A rational local energy for a Coulomb-plus-linear potential in three dimensions

(a) A particle in three dimensions has H = −∇² + V with V = 4r − 1/r (ħ²/2m = 1). E₀ is its lowest energy with angular momentum ℓ = 2. Bound E₀ by Barta's inequality, with a polynomial factor in the positive function, and by a trial state.
(b) As in (a), with V = 4r − 4/r.
(c) As in (a), with V = 4r − 10/r.

Bounds are rounded outwards (lower ones down, upper ones up). Gaps and percentages come from the rounded numbers as printed.

(a) Writing ψ = r²Yf(r), with Y a spherical harmonic, makes f a radial function in 7 dimensions, with ∇²f = f″ + 6f′/r and weight r⁶.

If f > 0 and U = Hf/f, the energy of any gf is ∫f²(g′² + Ug²) with the same weight, so E₀ ≥ inf U.

Take f = φ = e^(−2r). Then
  f′/φ = −2
  ∇²f/φ = 4 − 12/r
  U = 4r − 4 + 11/r
  r(U − 37/4) = 4r² − 53r/4 + 11 = 4(r − 53/32)² + 7/256 ≥ 0
so E₀ ≥ 37/4 = 9.25.

Take f = (1 − r + 3r²)φ with φ = e^(−3r). It is positive, as 3r² − r + 1 = 3(r − 1/6)² + 11/12. Then
  f′/φ = −9r² + 9r − 4
  ∇²f/φ = 27r² − 99r + 75 − 24/r
  U = (12r³ − 31r² + 100r − 74 + 23/r)/(1 − r + 3r²)
  r(3r² − r + 1)(U − 79/8) = 12r⁴ − 485r³/8 + 879r²/8 − 671r/8 + 23 = 12(r² − 485r/192 + 11/8)² + (935/3072)(r − 72/85)² + 8/85 ≥ 0
so E₀ ≥ 79/8 = 9.875.

Upper bound, from the last function. Averaging over the normalized φ², ⟨rⁿ⁺¹⟩/⟨rⁿ⟩ = (n + 7)/6, so ⟨1/r⟩ = 1, ⟨r⟩ = 7/6, ⟨r²⟩ = 14/9, ⟨r³⟩ = 7/3, ⟨r⁴⟩ = 35/9 and ⟨r⁵⟩ = 385/54. Then
  norm = ⟨9r⁴ − 6r³ + 7r² − 2r + 1⟩ = 35 − 14 + 98/9 − 7/3 + 1 = 275/9
  kinetic = ⟨81r⁴ − 162r³ + 153r² − 72r + 16⟩ = 315 − 378 + 238 − 84 + 16 = 107
  potential = ⟨36r⁵ − 24r⁴ + 19r³ − 2r² − 3r + 2 − 1/r⟩ = 770/3 − 280/3 + 133/3 − 28/9 − 7/2 + 2 − 1 = 3637/18
and E₀ ≤ (107 + 3637/18)/(275/9) = 5563/550 < 10.115.

So 9.875 ≤ E₀ ≤ 10.115, a gap of 6.3% of the kinetic energy (3.78). Numerically (uncertified) E₀ ≈ 10.0796. On the same scale the lower bounds 9.250 and 9.875 miss it by 22% and 5.4%, and the upper by 0.94%.

(b) Take f = φ = e^(−2r). Then
  f′/φ = −2
  ∇²f/φ = 4 − 12/r
  U = 4r − 4 + 8/r
  r(U − 29/4) = 4r² − 45r/4 + 8 = 4(r − 45/32)² + 23/256 ≥ 0
so E₀ ≥ 29/4 = 7.25.

Take f = (1 + 3r/2)φ with φ = e^(−5r/2). Then
  f′/φ = −15r/4 − 1
  ∇²f/φ = 75r/8 − 95/4 − 6/r
  U = (6r² − 43r/8 + 71/4 + 2/r)/(1 + 3r/2)
  r(3r + 2)(U − 15/2) = 12r³ − 133r²/4 + 41r/2 + 4 = (r − 3/2)²(12r + 1) + (7/4)(r − 1)² ≥ 0
so E₀ ≥ 15/2 = 7.5.

Take f = (1 − r/2 + 3r²)φ with φ = e^(−13r/4). It is positive, as 3r² − r/2 + 1 = 3(r − 1/12)² + 47/48. Then
  f′/φ = −39r²/4 + 61r/8 − 15/4
  ∇²f/φ = 507r²/16 − 3289r/32 + 1049/16 − 45/(2r)
  U = (12r³ − 539r²/16 + 3033r/32 − 1017/16 + 37/(2r))/(1 − r/2 + 3r²)
  r(6r² − r + 2)(U − 2151/272) = 24r⁴ − 1952r³/17 + 3357r²/17 − 2430r/17 + 37 = (r − 3/4)²[24(r − 335/204)² + 880/867] + 13/544 ≥ 0
so E₀ ≥ 2151/272 > 7.908.

Upper bound. The mean energy of any trial state is at least E₀. The state f = e^(−a²r²/2) has ⟨rⁿ⁺²⟩/⟨rⁿ⟩ = (n + 7)/(2a²) and ⟨r⟩ = 16/(5√π·a), and kinetic energy 7a²/2. So ⟨H⟩ = 7a²/2 + 64/(5√π·a) − 64a/(15√π), which has a minimum near a = 1.14, and a = 6/5 gives E₀ ≤ 126/25 + 32/(3√π) − 128/(25√π) < 8.170.

So 7.908 ≤ E₀ ≤ 8.170, a gap of 5.7% of the kinetic energy (4.57). Numerically (uncertified) E₀ ≈ 8.0760. On the same scale the lower bounds 7.250, 7.500 and 7.908 miss it by 18%, 13% and 3.7%, and the upper by 2.1%.

(c) Take f = φ = e^(−5r/2). Then
  f′/φ = −5/2
  ∇²f/φ = 25/4 − 15/r
  U = 4r − 25/4 + 5/r
  r(U − 8/3) = 4r² − 107r/12 + 5 = 4(r − 107/96)² + 71/2304 ≥ 0
so E₀ ≥ 8/3 > 2.666.

Take f = (1 + r)φ with φ = e^(−3r). Then
  f′/φ = −3r − 2
  ∇²f/φ = 9r − 15 − 12/r
  U = (4r² − 5r + 5 + 2/r)/(1 + r)
  r(r + 1)(U − 29/10) = 4r³ − 79r²/10 + 21r/10 + 2 = (r − 7/6)²(4r + 43/30) + 53/1080 ≥ 0
so E₀ ≥ 29/10 = 2.9.

Take f = (1 + 3r/5 + 12r²/5)φ with φ = e^(−19r/5). Then
  f′/φ = −228r²/25 + 63r/25 − 16/5
  ∇²f/φ = 4332r²/125 − 10317r/125 + 149/5 − 96/(5r)
  U = (48r³/5 − 4032r²/125 + 7817r/125 − 179/5 + 46/(5r))/(1 + 3r/5 + 12r²/5)
  r(12r² + 3r + 5)(U − 163/50) = 48r⁴ − 1002r³/5 + 3029r²/10 − 1953r/10 + 46 = (r − 7/10)²[48(r − 111/80)² + 197/400] + 7r/250 + 479/1000 ≥ 0
so E₀ ≥ 163/50 = 3.26.

Upper bound. Take f = φ = r e^(−7r/2), so that f′/φ = 1/r − 7/2. Averaging over the normalized φ², ⟨rⁿ⁺¹⟩/⟨rⁿ⟩ = (n + 9)/7, so ⟨1/r²⟩ = 7/8, ⟨1/r⟩ = 7/8 and ⟨r⟩ = 9/7. Then
  kinetic = ⟨49/4 − 7/r + 1/r²⟩ = 49/4 − 49/8 + 7/8 = 7
  potential = ⟨4r − 10/r⟩ = 36/7 − 35/4 = −101/28
and E₀ ≤ 7 − 101/28 = 95/28 < 3.393.

So 3.260 ≤ E₀ ≤ 3.393, a gap of 1.9% of the kinetic energy (6.95). Numerically (uncertified) E₀ ≈ 3.3721. On the same scale the lower bounds 2.666, 2.900 and 3.260 miss it by 10%, 6.8% and 1.6%, and the upper by 0.30%.